Proving the ground-state spin of a complete bipartite graph of 2 and 6 sites as a site energy varies

The eight sites have one orbital each, and the 12 bonds are 2–3, 1–3, 1–4, 1–5, 1–6, 1–7, 1–8, 2–4, 2–5, 2–6, 2–7 and 2–8. The Hamiltonian is H = −t Σ hᵢⱼ + U Σ nᵢ↑nᵢ↓, where hᵢⱼ = Σσ (c†ᵢσ cⱼσ + h.c.) hops along a bond. Here t = 1 and U = 4, so energies are in units of t.

Let H(λ) be this Hamiltonian with the energy of site 3 lowered by λ. E(S) is the finite model's lowest energy with seven electrons and total spin S. Which spin is lowest at each point of 2 ≤ λ ≤ 5?

Lower bounds are rounded down, intervals where the spin is proved are rounded inwards, and those that contain a crossing outwards. Percentages come from the printed intervals.

Values on a grid prove nothing in between, but each E is a minimum of functions linear in λ, and so is concave. It therefore lies above the chord through any two lower bounds, between their points, and below the straight line ⟨H(λ)⟩ of any one trial state, whose slope is that state's occupation of the shifted sites, with a minus sign. The lower bounds below come from verified Cholesky factorizations (the numbers of multiplets are 2352 for S = 1/2 and 216 for S = 5/2; 20 s in all), and the lines from the lowest state at each point, rounded upwards.

λ | E(1/2) ≥ | line above E(1/2) | E(5/2) ≥ | line above E(5/2) | other spins ≥
2 | −6.9318 | −4.8866 − 1.0225λ | −7.1681 | −5.0435 − 1.0622λ | −6.8940
3 | −8.1087 | −3.2686 − 1.6133λ | −8.2606 | −4.8768 − 1.1279λ | −8.1463
3.295 | −8.5955 | −3.0444 − 1.6846λ | −8.5972 | −4.7922 − 1.1547λ | −8.5753
3.4 | −8.7736 | −2.9709 − 1.7066λ | −8.7190 | −4.7565 − 1.1653λ | −8.7359
4 | −9.8285 | −2.6202 − 1.802λ | −9.4393 | −4.4807 − 1.2396λ | −9.7243
5 | −11.6782 | −2.246 − 1.8864λ | −10.7626 | −3.6762 − 1.4172λ | −11.5391

The lines above E(1/2) from λ = 4 and 5 meet at λ ≈ 4.43365, at a height of −10.6096. The nearest rival chord, under the other spins, is at −10.5113 there and clears both ends too, so S = 1/2 on that whole interval. Between λ = 3 and 3.295, the chord under E(1/2) minus the line −4.8768 − 1.1279λ above E(5/2) goes from 0.1518 to −0.0022695, which gives S = 5/2 from 3 up to 3.290. Between λ = 3.4 and 3.295, the chord under E(5/2) minus the line −2.9709 − 1.7066λ above E(1/2) goes from 0.05434 to −0.003053, which gives S = 1/2 from 3.4 down to 3.301. The points were chosen one at a time, each near the middle of a long stretch that was still open. Using every interval's chords and the lines from its two ends, they decide this much:

point added | proved | share of the range left open
2 and 5 | S = 5/2 on (2, 2.45); S = 1/2 on (4.59, 5) | 71%
4 | S = 5/2 on (2, 2.61); S = 1/2 on (3.74, 5) | 38%
3 | S = 5/2 on (2, 3.25); S = 1/2 on (3.54, 5) | 9.7%
3.4 | S = 5/2 on (2, 3.289); S = 1/2 on (3.304, 5) | 0.50%
3.295 | S = 5/2 on (2, 3.2976); S = 1/2 on (3.2989, 5) | 0.043%

The sextet and the doublet cross somewhere in 3.2976 ≤ λ ≤ 3.2989. At λ = 3.295 their lines' slopes are −1.1547 and −1.6846, so raising λ favours the doublet.